Replacing the long-range repulsion in a C₁₂H₁₀ hydrocarbon with two hexagons by a short-range lower bound

The molecule is C₁₂H₁₀, with the SMILES C=C1C=CC2=CC=CC=C2C1=C. Its 12 carbons, numbered in that order, have one π orbital each, and the 13 bonds are 1–2–…–12, 2–11 and 5–10. The Hamiltonian is H = −Σ tᵢⱼhᵢⱼ + U Σ nᵢ↑nᵢ↓ + Σ Vᵢⱼ(nᵢ − 1)(nⱼ − 1), where hᵢⱼ = Σσ (c†ᵢσ cⱼσ + h.c.) hops along a bond. The hopping tᵢⱼ is 2.6 eV on 1–2, 3–4 and 11–12, 2.2 eV on 2–3, 2–11, 4–5 and 10–11, and 2.4 eV on the other bonds, with U = 11.26 eV. The geometry is idealized as flat, with bonds of 1.4 Å, regular rings and radial bonds from the rings. The last sum has each pair of atoms once. At r Å apart, Vᵢⱼ is Ohno's form U/√(1 + (Ur/14.4)²) rounded to 0.01 eV, which at the shortest distances gives 7.59 eV at 1.40 Å, 5.25 eV at 2.425 Å and 4.68 eV at 2.80 Å.

E₀ is the lowest energy of this finite Pariser–Parr–Pople model with 12 π electrons. How much of the repulsion can a short-range model keep, while staying below it as an operator?

Bounds are rounded outwards (lower ones down, upper ones up), and the uniform repulsion W is rounded down. Errors come from the printed numbers.

Up to one-body terms the repulsion is ½Σᵢⱼ Vᵢⱼnᵢnⱼ, with Vᵢᵢ = U. Some of its rows are:
atom 1: 11.26, 7.59, 5.25, 3.67, 3.28, 2.51, 2.20, 2.31, 2.87, 3.67, 5.25, 4.68
atom 2: 7.59, 11.26, 7.59, 5.25, 4.68, 3.28, 2.77, 2.87, 3.67, 5.25, 7.59, 5.25
atom 3: 5.25, 7.59, 11.26, 7.59, 5.25, 3.67, 2.87, 2.77, 3.28, 4.68, 5.25, 3.67
atom 4: 3.67, 5.25, 7.59, 11.26, 7.59, 5.25, 3.67, 3.28, 3.67, 5.25, 4.68, 3.28
atom 5: 3.28, 4.68, 5.25, 7.59, 11.26, 7.59, 5.25, 4.68, 5.25, 7.59, 5.25, 3.67
atom 6: 2.51, 3.28, 3.67, 5.25, 7.59, 11.26, 7.59, 5.25, 4.68, 5.25, 3.67, 2.87

Put xᵢ = nᵢ − 1, so that Σxᵢ = 0; all eigenvalues below are on such neutral vectors. If V − W is positive semidefinite on them, dropping ½x·(V − W)x can only lower the energy. This is Onsager's argument, and it leaves the repulsion W and a one-body potential. The simpler model's ground state, tried in the full H, also gives an upper bound. A uniform on-site W can be as large as V's least eigenvalue, 1.564 eV, whose charge pattern is (0.10, −0.33, 0.22, −0.24, 0.42, −0.21, 0.16, −0.17, 0.25, −0.49, 0.42, −0.14). With W = 1.56 eV, the dropped term's mean in H's numerical ground state is spread over V's eigenvectors as follows.

eigenvalue v | ⟨x²⟩ along it | ½(v − 1.56)⟨x²⟩
1.564 | 0.8076 | 0.002
2.048 | 0.7310 | 0.178
2.469 | 0.6202 | 0.282
2.775 | 0.5571 | 0.338
3.284 | 0.5465 | 0.471
4.616 | 0.5086 | 0.777
5.680 | 0.2490 | 0.513
7.159 | 0.2107 | 0.590
9.334 | 0.2016 | 0.784
12.891 | 0.1208 | 0.684
19.194 | 0.0594 | 0.524

A small semidefinite program then chooses, for each of three ranges, a W that is positive semidefinite on neutral vectors and makes that mean nearly least, and V − W ⪰ 0 is checked exactly after rounding. The longest-ranged W is not shown. The table has each entry where some W isn't 0.

atom or pair | V | W on-site | W up to one bond
1 | 11.26 | 4.99 | 5.34
2 | 11.26 | 0.15 | 3.33
3 | 11.26 | 2.69 | 4.72
4 | 11.26 | 2.68 | 5.94
5 | 11.26 | 0.13 | 3.02
6 | 11.26 | 3.22 | 3.35
7 | 11.26 | 1.09 | 5.71
8 | 11.26 | 2.57 | 4.73
9 | 11.26 | 1.28 | 3.92
10 | 11.26 | 1.66 | 3.70
11 | 11.26 | 0.51 | 4.57
12 | 11.26 | 4.29 | 5.58
1–2 | 7.59 | 0 | 1.15
2–3 | 7.59 | 0 | 0.83
2–11 | 7.59 | 0 | 1.28
3–4 | 7.59 | 0 | 2.42
4–5 | 7.59 | 0 | 1.38
5–6 | 7.59 | 0 | 0.41
5–10 | 7.59 | 0 | 1.04
6–7 | 7.59 | 0 | 1.65
7–8 | 7.59 | 0 | 1.93
8–9 | 7.59 | 0 | 1.25
9–10 | 7.59 | 0 | 0.96
10–11 | 7.59 | 0 | 1.30
11–12 | 7.59 | 0 | 1.74

Each interacting model's energy is certified by Barta's inequality in Lieb's cone of spin-reflection-positive states, in about 5.3 s. The best determinant found gives −26.047 eV, which is 1.787 eV above the last row's upper bound. Errors are measured from that bound, as shares of this correlation energy.

W | largest eigenvalue of V − W | dropped term's mean in H's state | Σ⟨nᵢ↑nᵢ↓⟩ in the simpler model | E₀ ≥ | E₀ ≤ | lower bound's error
none (Hartree) | 19.19 | 8.741 | 3.00 | −38.271 | −25.898 | 584%
uniform on-site | 17.63 | 5.143 | 2.71 | −33.819 | −26.777 | 335%
on-site | 17.17 | 4.113 | 2.56 | −32.598 | −27.008 | 267%
up to one bond | 12.39 | 1.736 | 2.44 | −29.721 | −27.657 | 106%
up to two bonds | 8.45 | 0.783 | 2.36 | −28.671 | −27.772 | 47%
all of V | 0.00 | 0.000 | 2.31 | −27.835 | −27.834 | –

Cutting V off in the fluctuations x, while keeping the one-body potential, isn't safe. Taking U alone or U and the bonds' Vᵢⱼ as W leaves least eigenvalues of −9.70 and −11.83 eV in V − W, and gives energies of about −15.941 and −40.784 eV, the first of which is above E₀.